Bosons with frustrated hopping on the kagome lattice at filling 1/2

Each site of the infinite kagome lattice (corner-sharing triangles) holds any number of bosons, n = b†b. A site has 4 neighbours.
H = Σ_⟨ij⟩ K_ij + Σ u_i, with K_ij = b_i†b_j + h.c. and u = 6n(n − 1).
Bound e, the lowest energy per site at mean density ⟨n⟩ = 1/2.

Bounds and percentage ranges are rounded outwards (lower ends down, upper ends up). Gaps and other percentages come from the printed numbers.

Anderson's bound writes H as a sum of overlapping cluster Hamiltonians h, each at least its lowest level. Single bonds need no chemical potential here. Each h conserves N = Σ n, so small N can be diagonalized (levels at or near the minimum are rounded down, to certified floors). For the tail of large N, h is bounded by a sum of one-site floors, since ±K_ij ≤ n_i + n_j.
A bond has h = K₁₂ + ¼(u₁ + u₂). On |0, 2⟩, |1, 1⟩, |2, 0⟩ it is [3, √2, 0; √2, 0, √2; 0, √2, 3]. For N = 0…2 the lowest levels are 0, −1.0001, −1.0001. For whole n the floor is 1.5n² − 2.5n ≥ 2n − 3 on each end, so h ≥ 2N − 6, which is at least 0 from N = 3 on. So e ≥ 2 × (−1.0001) ≥ −2.001.

For the star of bonds around a site, let h be 0.53u + 0.79n at the centre, plus the mean of 0.47u + 0.76n + 2K over its 4 neighbours. For N = 0…6 the lowest levels are 0, −0.554, −0.7608, −0.76, −0.55, −0.025, 0.977. For whole n the floor is 3.18n² − 4.39n ≥ n − 2.21 on the centre and 0.705n² − 1.015n ≥ n − 1.31 on each of 4 tips, so h ≥ N − 7.45, which is at least −0.45 from N = 7 on. The stars add up to H with u replaced by u + 1.55n, so e ≥ −0.775 − 0.7608 ≥ −1.536.

Trial states bound e from above. The best Gutzwiller product of one-site states that was found has probabilities P(0), P(1), … ≈ 0.507, 0.486, 0.007, <0.001, … with |⟨b⟩| = 0.58; its phases are optimized over a 3-site cell. From its unrounded amplitudes, on-site energy 0.087 and hopping −0.673 give e ≤ −0.586. Products of clusters of 2 sites, holding 1/4 of the bonds, give −0.602. Those of 3 sites, holding 1/2 of the bonds, give −0.617.

In the table, a cluster's bonds first have equal weights within a class, each with its share of its ends. Then each u, n and bond gets its own weight. The chemical potential is optimized for every entry. Sectors up to the listed N are certified one by one. A star's rim is the bonds among its tips. Gaps from the reweighted bounds to −0.617 are relative to T = 0.699, the size of the hopping energy in the cluster product.
clusters | sites | N ≤ | states in the largest sector | e ≥ (equal) | e ≥ (reweighted) | gap | seconds
bonds | 2 | 24 | 25 | −2.001 | −2.001 | 198% | 0.1
pairs of adjacent bonds | 3 | 5 | 21 | −1.657 | −1.656 | 149% | 0.07
triangles | 3 | 5 | 21 | −0.759 | −0.759 | 20% | 0.03
stars | 5 | 8 | 495 | −1.537 | −1.536 | 131% | 0.4
stars with their rims | 5 | 8 | 495 | −0.759 | −0.740 | 18% | 0.4

Once averaged over the lattice's symmetries, a state has the same ⟨n⟩, ⟨u⟩ and ⟨K⟩ throughout each class, and reweighting exploits that. The optimum of the equally weighted stars with their rims has these uncertified averages:
part | averages | its best share of the class's u or K
α: 1 site of degree 4 | ⟨n⟩ = 0.48, ⟨u⟩ = 0.00 | 0.30
β: 4 sites of degree 2 | ⟨n⟩ = 0.51, ⟨u⟩ = 0.11 | 0.70
4 bonds α–β | ⟨K⟩ = −0.13 | 0.69
2 bonds β–β | ⟨K⟩ = −0.98 | 0.31
After reweighting, ⟨u⟩ = 0.06 on sites and ⟨K⟩ = −0.40 on bonds. Leaving the weights of n, of u or of the bonds unoptimized gives −0.742, −0.740 or −0.744. With all weights free, also making equivalent sites agree on every P(n) up to n = 4 adds nothing visible. At the reweighted optimum (−0.740) the 5-site cluster has N = 2 and 3 with weights 0.50 and 0.50, and P(n) ≈ 0.505, 0.490, 0.005, <0.001, … on a site of degree 4, against 0.507, 0.486, 0.007, <0.001, … in the cluster product. Thus −0.740 ≤ e ≤ −0.617, and the Gutzwiller bound is too high by 4.4% to 23% of T.

With the hopping scaled by s, using reweighted stars with their rims:
s | e ≥ | Gutzwiller e ≤ | its largest |⟨b⟩|
1/4 | −0.172 | −0.130 | 0.52
1/2 | −0.354 | −0.271 | 0.54
3/4 | −0.543 | −0.423 | 0.56
5/4 | −0.943 | −0.760 | 0.60
3/2 | −1.151 | −0.942 | 0.61
2 | −1.586 | −1.331 | 0.63
As e is concave in s, the true hopping energy at s = 1 is at least (−1.586 + 0.617)/1 = −0.969 and at most (−0.617 + 0.172)/0.75 < −0.593.